Weighted clusters for the spin-1/2 XY model on the line graph of the PtS net, J = (−1, −1, −1, −1, −1), Δ = 0

Spins 1/2 sit on the infinite line graph of the PtS net (a site on each of its bonds, with two sites joined if those bonds meet). Its 3D cell has eight sites (A1 to A8), and A4(0,1,0) is A4 shifted by (0,1,0) cells. Each cell's 24 bonds form five symmetry classes:
class 1, J₁ = −1: A1–A2, A3–A4, A5–A8, A6–A7 (making dimers)
class 2, J₂ = −1: A1–A4(0,1,0), A2–A3(0,1,0), A5–A6, A7–A8 (making dimers)
class 3, J₃ = −1: A1–A3(0,1,0), A2–A4(0,1,0), A5–A7, A6–A8 (making dimers)
class 4, J₄ = −1: A1–A6(1,0,1), A1–A8(0,0,1), A2–A5, A2–A7(1,0,0), A3–A6(1,0,1), A3–A8(0,0,1), A4–A5, A4–A7(1,0,0) (making squares)
class 5, J₅ = −1: A1–A3, A2–A4, A5–A7(1,0,0), A6–A8(−1,0,0) (making dimers)
H = Σ J (SˣᵢSˣⱼ + SʸᵢSʸⱼ + Δ SᶻᵢSᶻⱼ) counts each bond once, with Δ = 0 and ħ = 1. Bound the ground-state energy per site, e.

Bounds are rounded outwards (lower ones down, upper ones up). Gaps and percentages come from the printed numbers.

Let t₁, t₂, t₃, t₄, t₅ be the means of ⟨SˣSˣ + SʸSʸ⟩ over each class and z₁, z₂, z₃, z₄, z₅ those of ⟨SᶻSᶻ⟩ over each class. Then e = −0.5 t₁ − 0.5 t₂ − 0.5 t₃ − t₄ − 0.5 t₅. One bond splits by its total Sᶻ, with levels −0.5, 0.5, 0. Term by term, e ≥ −3 × 0.5 = −1.5000.

Any state bounds e from above. These repeat a unit along the given cell vectors, perhaps with commuting or disjoint gates on top, so that interval arithmetic can evaluate them on the infinite lattice.
optimized unit | repeated by | e ≤
eight unentangled spins | (1,0,0) (0,1,0) (0,0,1) | −0.75 + 10⁻⁶
eight spins with 24 commuting gates exp(−iθSᶻSᶻ), one a bond, in local axes | (1,0,0) (0,1,0) (0,0,1) | −0.7952
one 16-site cluster | (1,1,0) (1,−1,0) (0,0,1) | −0.7816
one 16-site cluster joined by three 4-site gates | (1,1,0) (1,0,−1) (1,−1,0) | −0.7973

For Anderson's cluster bound, spread one cell's total couplings, −4 for t₁, −4 for t₂, −4 for t₃, −8 for t₄, −4 for t₅, 0 for z₁, 0 for z₂, 0 for z₃, 0 for z₄ and 0 for z₅, over the matching terms in a cluster, to make an operator W. Averaged over its symmetry copies, ⟨W⟩ = 8e in the ground state, so e ≥ λ/8 for its lowest eigenvalue λ. The weights can be tuned, and other terms added with weights that cancel over equivalent places, since neither changes that average. These are five of 38 clusters tried with tuned weights, each the best trade-off of bound and simplicity in its size range, except IV, picked as a weaker contrast:
I, A1 with its six neighbours: A1, A2, A3(0,1,0), A4(0,1,0), A3, A8(0,0,1), A6(1,0,1)
II, A1 with its six neighbours and two further sites: A1, A2, A3(0,1,0), A4(0,1,0), A3, A8(0,0,1), A6(1,0,1), A5, A7(1,0,0)
III, a square with its eight neighbours: A1, A2, A4, A3, A5, A7(1,0,0), A8(0,0,1), A6(1,0,1), A1(0,−1,0), A2(0,−1,0), A3(0,1,0), A4(0,1,0)
IV, a tetrahedron with eight of its twelve neighbours: A1, A2, A3(0,1,0), A4(0,1,0), A5, A5(0,1,0), A7(1,0,0), A8(0,0,1), A6(1,0,1), A7(1,1,0), A8(0,1,1), A6(1,1,1)
V, a class-5 bond with its eight neighbours and four further sites: A1, A3, A8(0,0,1), A6(1,0,1), A2, A4, A1(0,−1,0), A3(0,1,0), A2(0,−1,0), A4(0,1,0), A5, A7(1,0,0), A6(0,0,1), A8(1,0,1)

The table has certified lower bounds on e, with the number of free weights in brackets. The gap is from a row's best bound to the best trial state's energy, relative to that energy's magnitude, 0.7973.
cluster | sites | bonds by class | equal weights | tuned weights | added pair terms | added four-site terms | gap | seconds
I | 7 | 2+2+2+4+2 | −0.8953 | −0.8625 (10) | none free | −0.8624 (15) | 8.2% | 0.4
II | 9 | 2+2+2+6+3 | −0.8857 | −0.8510 (14) | −0.8472 (22) | not run | 6.3% | 0.8
III | 12 | 4+4+4+8+4 | −0.8613 | −0.8365 (4) | none free | not run | 4.9% | 2
IV | 12 | 2+2+2+8+4 | −0.8832 | none free | none free | not run | 11% | 0.4
V | 14 | 4+4+6+8+4 | −0.8543 | −0.8305 (16) | −0.8292 (34) | not run | 4.0% | 20
On V, tuned weights close 42% of the gap from −0.8543 and added pair terms 2.3%. The 9 sites of II beat the 12 of IV by 0.036.

Number the sites of III from 1 to 12. Each row's terms share its weight evenly.
for | terms | equal weight | mean in a ground state of that W | tuned weight
t₁ | 1–2, 3–4 | −2 | 0.261 | −5.9
t₁ | 9–10, 11–12 | −2 | 0.335 | 1.9
t₂ | 1–12, 2–11, 3–9, 4–10 | −4 | 0.282 | −4
t₃ | 1–11, 2–12, 3–10, 4–9 | −4 | 0.282 | −4
t₄ | 1–7, 1–8, 2–5, 2–6, 3–5, 3–6, 4–7, 4–8 | −8 | 0.282 | −8
t₅ | 1–4, 2–3 | −2 | 0.261 | −5.9
t₅ | 5–6, 7–8 | −2 | 0.335 | 1.9
z₁ | 1–2, 3–4 | 0 | −0.028 | −2.1
z₁ | 9–10, 11–12 | 0 | −0.085 | 2.1
z₂ | 1–12, 2–11, 3–9, 4–10 | 0 | −0.041 | 0
z₃ | 1–11, 2–12, 3–10, 4–9 | 0 | −0.041 | 0
z₄ | 1–7, 1–8, 2–5, 2–6, 3–5, 3–6, 4–7, 4–8 | 0 | −0.041 | 0
z₅ | 1–4, 2–3 | 0 | −0.028 | −2.1
z₅ | 5–6, 7–8 | 0 | −0.085 | 2.1
Equal weights let t₅ be 0.261 on 1–4 but 0.335 on the equivalent 5–6. Tuning gives these two terms the weights −3.0 and 0.95, and both means become 0.277 in a mixture of the tuned W's lowest states. For total Sᶻ = 0, 1, 2, 3, 4, W's lowest levels are −6.6924, −6.5777, −6.2187, −5.5601, −4.4705, and no other sector goes below the least of them. With these rounded weights, interval Cholesky factorization proves W ≥ −6.6924, so e ≥ −0.8366. The table's −0.8365 comes from a separate certificate, with the weights tuned to seven decimals.

The best lower bound is the table's entry for V with added pair terms, whose certificate isn't printed. So −0.8292 ≤ e ≤ −0.7973, which is 0.0473 to 0.0792 below the unentangled state's −0.75. Quantum Monte Carlo on 1152 sites at temperature 1/40 gives an uncertified −0.8003 ± 0.0002, 91% of the way from the lower bound to the upper.
uncertified mean | optimum of cluster V | best trial state | difference × coefficient in e
t₁ | 0.2724 | 0.2665 | 0.0030
t₂ | 0.2772 | 0.2656 | 0.0058
t₃ | 0.2758 | 0.2656 | 0.0051
t₄ | 0.2782 | 0.2651 | 0.0131
t₅ | 0.2765 | 0.2667 | 0.0049
z₁ | −0.0304 | −0.0269 | 0.0000
z₂ | −0.0314 | −0.0266 | 0.0000
z₃ | −0.0334 | −0.0266 | 0.0000
z₄ | −0.0335 | −0.0266 | 0.0000
z₅ | −0.0333 | −0.0268 | 0.0000
The last column adds up to 0.0319, which is cluster V's gap.

Retuning cluster III, without added terms, at other values of Δ gives these bounds, beside some of its uncertified means:
Δ | e ≥ | z₁ | z₂ | z₃ | z₄ | z₅
−0.6 | −0.9027 | −0.04 | −0.04 | −0.04 | −0.04 | −0.04
−0.4 | −0.8796 | −0.04 | −0.04 | −0.04 | −0.04 | −0.04
−0.2 | −0.8575 | −0.04 | −0.04 | −0.04 | −0.04 | −0.04
0.2 | −0.8166 | −0.03 | −0.03 | −0.03 | −0.03 | −0.03
0.4 | −0.7979 | −0.03 | −0.03 | −0.03 | −0.03 | −0.03
0.8 | −0.7645 | −0.03 | −0.03 | −0.03 | −0.03 | −0.03
Used as a trial state at another Δ, the original ground state has energy e + (−0.5 z₁ − 0.5 z₂ − 0.5 z₃ − z₄ − 0.5 z₅)(Δ), which can't be below that row's bound. Since e ≤ −0.7973, Δ = 0.8 gives 0.5 z₁ + 0.5 z₂ + 0.5 z₃ + z₄ + 0.5 z₅ ≤ (−0.7645 + 0.7973)/(−0.8) ≤ −0.041 and Δ = −0.6 gives 0.5 z₁ + 0.5 z₂ + 0.5 z₃ + z₄ + 0.5 z₅ ≥ (−0.9027 + 0.7973)/0.6 ≥ −0.176.